Bounds on the magnetization curve of the spin-1/2 Heisenberg antiferromagnet on a bond-depleted body-centred cubic lattice, J = (1, 1, 1)

Spins 1/2 sit on an infinite body-centred cubic lattice with 1/6 of its bonds removed. Its 3D cell has six sites (A1, A2, B1 to B4), and B1(1,−1,0) is B1 shifted by (1,−1,0) cells. Each cell's 20 bonds form three symmetry classes:
class 1, J₁ = 1: A1–B1, A1–B1(1,−1,0), A1–B3, A1–B3(1,1,0), A2–B2, A2–B2(1,−1,0), A2–B4, A2–B4(−1,−1,0) (making sheets)
class 2, J₂ = 1: A1–B1(1,0,0), A1–B1(0,−1,0), A1–B3(1,0,0), A1–B3(0,1,0), A2–B2(1,0,0), A2–B2(0,−1,0), A2–B4(−1,0,0), A2–B4(0,−1,0) (making sheets)
class 3, J₃ = 1: B1–B2, B1–B2(1,1,0), B3–B4(−1,0,−1), B3–B4(0,−1,−1) (making chains)
H = Σ J Sᵢ·Sⱼ − h Σ Sᶻᵢ counts each bond once, with ħ = 1. Bound the ground-state energy per site e at every h ≥ 0, and the field h* at which all spins become polarized.

Decimal bounds and ranges are rounded outwards (lower ends down, upper ends up). Gaps and the trial energy's size come from the rounded bounds.

Let c₁, c₂, c₃ be the mean of ⟨S·S⟩ over each class, and m that of ⟨Sᶻ⟩, which by site letter is m = (1/3)m(A) + (2/3)m(B). Then e = (4/3)c₁ + (4/3)c₂ + (2/3)c₃ − hm. A piece with total spin T has Tᶻ ≤ T, so any rising line under its levels, plotted against T, is an operator inequality in Tᶻ. Averaged over the piece's symmetry copies, it holds for these means in any state. S₁, S₂, … are a piece's spins as listed, and a sum of spins shares its letter with its quantum number.

The bond A1–B1 has levels −3/4, 1/4 at T = 0, 1, so c₁ ≥ max[−3/4, m(A) + m(B) − 3/4].
The bond A1–B1(1,0,0) likewise gives c₂ ≥ max[−3/4, m(A) + m(B) − 3/4].
The bond B1–B2 likewise gives c₃ ≥ max[−3/4, 2m(B) − 3/4].
(a) On the eight-arm star {A1, B1, B3, B1(1,0,0), B1(0,−1,0), B3(1,0,0), B3(0,1,0), B1(1,−1,0), B3(1,1,0)}, K = S₂+…+S₉ and T = S₁+K give S₁·K = (1/2)T(T+1) − (1/2)K(K+1) − 3/8. Its lowest level for each T is −1, −3/2, −2, −5/2, 2 at T = 1/2, 3/2, 5/2, 7/2, 9/2, and Tᶻ averages to m(A) + 8m(B). So
  4c₁ + 4c₂ ≥ max[−5/2, (9/2)m(A) + 36m(B) − 73/4].
(b) On the six-arm star {B1, A1, B2, A1(−1,0,0), A1(0,1,0), A1(−1,1,0), B2(1,1,0)}, K = S₂+…+S₇ and T = S₁+K give S₁·K = (1/2)T(T+1) − (1/2)K(K+1) − 3/8. Its lowest level for each T is −1, −3/2, −2, 3/2 at T = 1/2, 3/2, 5/2, 7/2, and Tᶻ averages to 4m(A) + 3m(B). So
  2c₁ + 2c₂ + 2c₃ ≥ max[−2, 14m(A) + (21/2)m(B) − 43/4].
(c) On the complete bipartite graph of 2 + 4 sites {A1, A1(1,0,0), B1(1,0,0), B3(1,0,0), B1(1,−1,0), B3(1,1,0)}, K = S₁+S₂, L = S₃+S₄+S₅+S₆ and T = K+L give K·L = (1/2)T(T+1) − (1/2)L(L+1) − (1/2)K(K+1). Its lowest level for each T is −2, −3, −1, 2 at T = 0, 1, 2, 3, and Tᶻ averages to 2m(A) + 4m(B). So
  4c₁ + 4c₂ ≥ max[−3, 4m(A) + 8m(B) − 5, 6m(A) + 12m(B) − 7].

Minimizing e under these, with c₁ ≤ 1/4, c₂ ≤ 1/4, c₃ ≤ 1/4, |m(A)| ≤ 1/2 and |m(B)| ≤ 1/2, gives a broken line:
h | optimal c₁, c₂, c₃ | optimal m(A), m(B) | e ≥
0 to 6 | −5/16, −5/16, −3/8 | 1/4, 3/16 | −13/12 − (5/24)h
6 to 7 | −1/8, −1/8, 0 | 1/4, 3/8 | −1/3 − (1/3)h
above 7 | 1/4, 1/4, 1/4 | 1/2, 1/2 | 5/6 − (1/2)h
As e is concave in h, and its slope is at least −1/2, only the corners need proof, each by a positive combination of the inequalities:
  h = 0: e = (2/3)(c₁ + c₂) + (2/3)(c₁ + c₂ + c₃) ≥ −5/12 − 2/3 = −13/12
  h = 6: e = (2/3)(c₁ − m(A) − m(B)) + (2/3)(c₂ − m(A) − m(B)) + (2/3)(c₃ − 2m(B)) + (2/3)(c₁ + c₂ − m(A) − 2m(B)) ≥ −1/2 − 1/2 − 1/2 − 5/6 = −7/3
  h = 7: e = (2/3)(c₁ − m(A) − m(B)) + (2/3)(c₂ − m(A) − m(B)) + (2/3)(c₃ − 2m(B)) + (1/3)(2c₁ + 2c₂ − 3m(A) − 6m(B)) ≥ −1/2 − 1/2 − 1/2 − 7/6 = −8/3

Trial states give upper bounds. In the cone state the spins have azimuth 0° at A1, 180° at A2, 180° at B1, 0° at B2, 180° at B3, 0° at B4 in every cell, and one polar angle θ. So e ≤ −(5/6) sin²θ + (5/6) cos²θ − (1/2)h cos θ, which is least at cos θ = (3/20)h, up to 1.
State 1 has A1, B2 and B4 down and the rest up: c₁ = −1/4, c₂ = −1/4, c₃ = −1/4 and m = 0, so e ≤ −5/6.
State 2 has all spins up: c₁ = 1/4, c₂ = 1/4, c₃ = 1/4 and m = 1/2, so e ≤ 5/6 − (1/2)h.

The pieces are added one at a time below. Gaps are relative to 0.833, the size of the trial energy at h = 0. The last column is what the inequalities allow once e is at most the trial energy, before that is rounded.
h | e ≥ from bonds | with (a) | with (b) | with (c) | e ≤ | gap | m over its saturated value
0 | −2.500 | −1.334 | −1.084 | −1.084 | −0.833 (state 1) | 30% | ≤ 0.50
1 | −2.500 | −1.480 | −1.292 | −1.292 | −0.870 (cone) | 51% | ≤ 0.59
2 | −2.500 | −1.625 | −1.500 | −1.500 | −0.983 (cone) | 62% | ≤ 0.68
3 | −2.500 | −1.771 | −1.709 | −1.709 | −1.170 (cone) | 65% | 0.05 to 0.75
4 | −2.500 | −1.917 | −1.917 | −1.917 | −1.433 (cone) | 58% | 0.17 to 0.83
5 | −2.667 | −2.209 | −2.209 | −2.125 | −1.770 (cone) | 43% | 0.27 to 0.90
6 | −2.834 | −2.500 | −2.500 | −2.334 | −2.183 (cone) | 18% | 0.36 to 0.97

Above h = 7 the lower bound equals the polarized state's energy, so h* ≤ 7. The cone is lower than that state up to h = 20/3. Small tilts εu, with u = −3, 3, 2, −2, 2, −2 on A1, A2, B1, B2, B3, B4, do better. As Σ(uᵢ − uⱼ)² is 200, 200 and 64 by class, they change a cell's energy by ε²/2 times hΣSᵢuᵢ² − ΣJSᵢSⱼ(uᵢ − uⱼ)² = 17h − 116, which is negative for h < 116/17. So 6.823 ≤ h* ≤ 7.000.